Delsarte–Yudin bounds for 40 particles on the sphere S⁶ with the attractive–repulsive power law r⁶ − 10r²

N = 40 classical particles lie on the unit sphere in ℝ⁷, and r is the chord between two. The energy E sums r⁶ − 10r² over all 780 pairs, and E₀ is its minimum. Particles may coincide.

Bounds are rounded outwards (lower ones down, upper ones up). Gaps and the slack on the trial come from the printed bounds, and shares of the slack are rounded so that they add up.

Write r⁶ − 10r² as f(t), with t = x·y = 1 − r²/2. The zonal polynomials of S⁶ are P₁ = t, P₂ = (7t² − 1)/6, P₃ = (3t³ − t)/2, P₄ = (33t⁴ − 18t² + 1)/16, P₅ = (143t⁵ − 110t³ + 15t)/48, … By the addition theorem, each structure factor S_k = 1 + (1/20) Σ_pairs P_k(t) is a sum of squares. For h = Σ c_k P_k,
E = 800 c₀ − 20 h(1) + Σ_pairs (f − h) + 20 Σ_(k≥1) c_k S_k,
so E₀ ≥ 800 c₀ − 20 h(1) if h ≤ f and c₁, c₂, … ≥ 0. Numerically f = −8.57 − 6.67 P₁ + 20.6 P₂ − 5.33 P₃. The negative P₁ term rules out h = f.

Linear programs find h, and interval arithmetic proves h ≤ f. The dual optimum (uncertified) gives a particle w partners at each contact point t, and its first negative S_k shows the least degree worth trying next.
degree | t (w) with w ≥ 0.01 | f(t) | lower bound | next S_k ≤ −0.002 (k ≤ 14) | seconds
1 | 0.087 (39) | −12.172 | −9494 | S₂ = −5.2 | 0.04
2 | 0.225 (36.1), 1 (2.9) | −11.776, 0 | −8506 | – | 0.04

The best of 300 descents puts the particles on 7 sites, to within r = 0.02: 5 sites holding 6 and 2 sites holding 5. Pairs of sites lie at t = 0.087 (×21). Its S_k start 8.7, 0.35, 4.3, 7.6, 6.6, 4.9. Its verified energy gives −8506 ≤ E₀ ≤ −8337. Random positions average −6686, so the correlation energy (the amount that the upper bound saves) is 1651. Relative to the correlation energy, the gap is 70% at degree 1 and 10% at 2.

A short certificate is exactly
h = −10.633 + 10.63 P₂,
with h ≤ f proved on 10 subintervals. It has h(1) = −0.003 against f(1) = 0, so E₀ ≥ −8507. Its slack on the trial is 170. From unrounded values, S₂ supplies 43.5% of that. The table shares out the rest, assigning the trial's pairs to the nearest local minimum of f − h.
t | P₂ | f | h | pairs | share of slack
0.225 | −0.108 | −11.776 | −11.777 | 685 | 56.3%
1 | 1 | 0 | −0.003 | 95 | 0.2%

The same h gives E₀ ≥ −5.3165N² + 0.0015N for every N.
N | lower | trial's sites × occupancy | upper
38 | −7677 | 3×6 + 4×5 | −7522
39 | −8087 | 4×6 + 3×5 | −7923
40 | −8507 | 5×6 + 2×5 | −8337
41 | −8937 | 6×6 + 1×5 | −8763
42 | −9379 | 7×6 | −9201

Must particles come close? If all pairs have r ≥ r₀, h ≤ f is only needed there, and degree 14 gives E ≥ −8485 for r₀ = 0.4, E ≥ −8472 for r₀ = 0.5 and E ≥ −8449 for r₀ = 0.6. The upper bound isn't exceeded, so this decides nothing.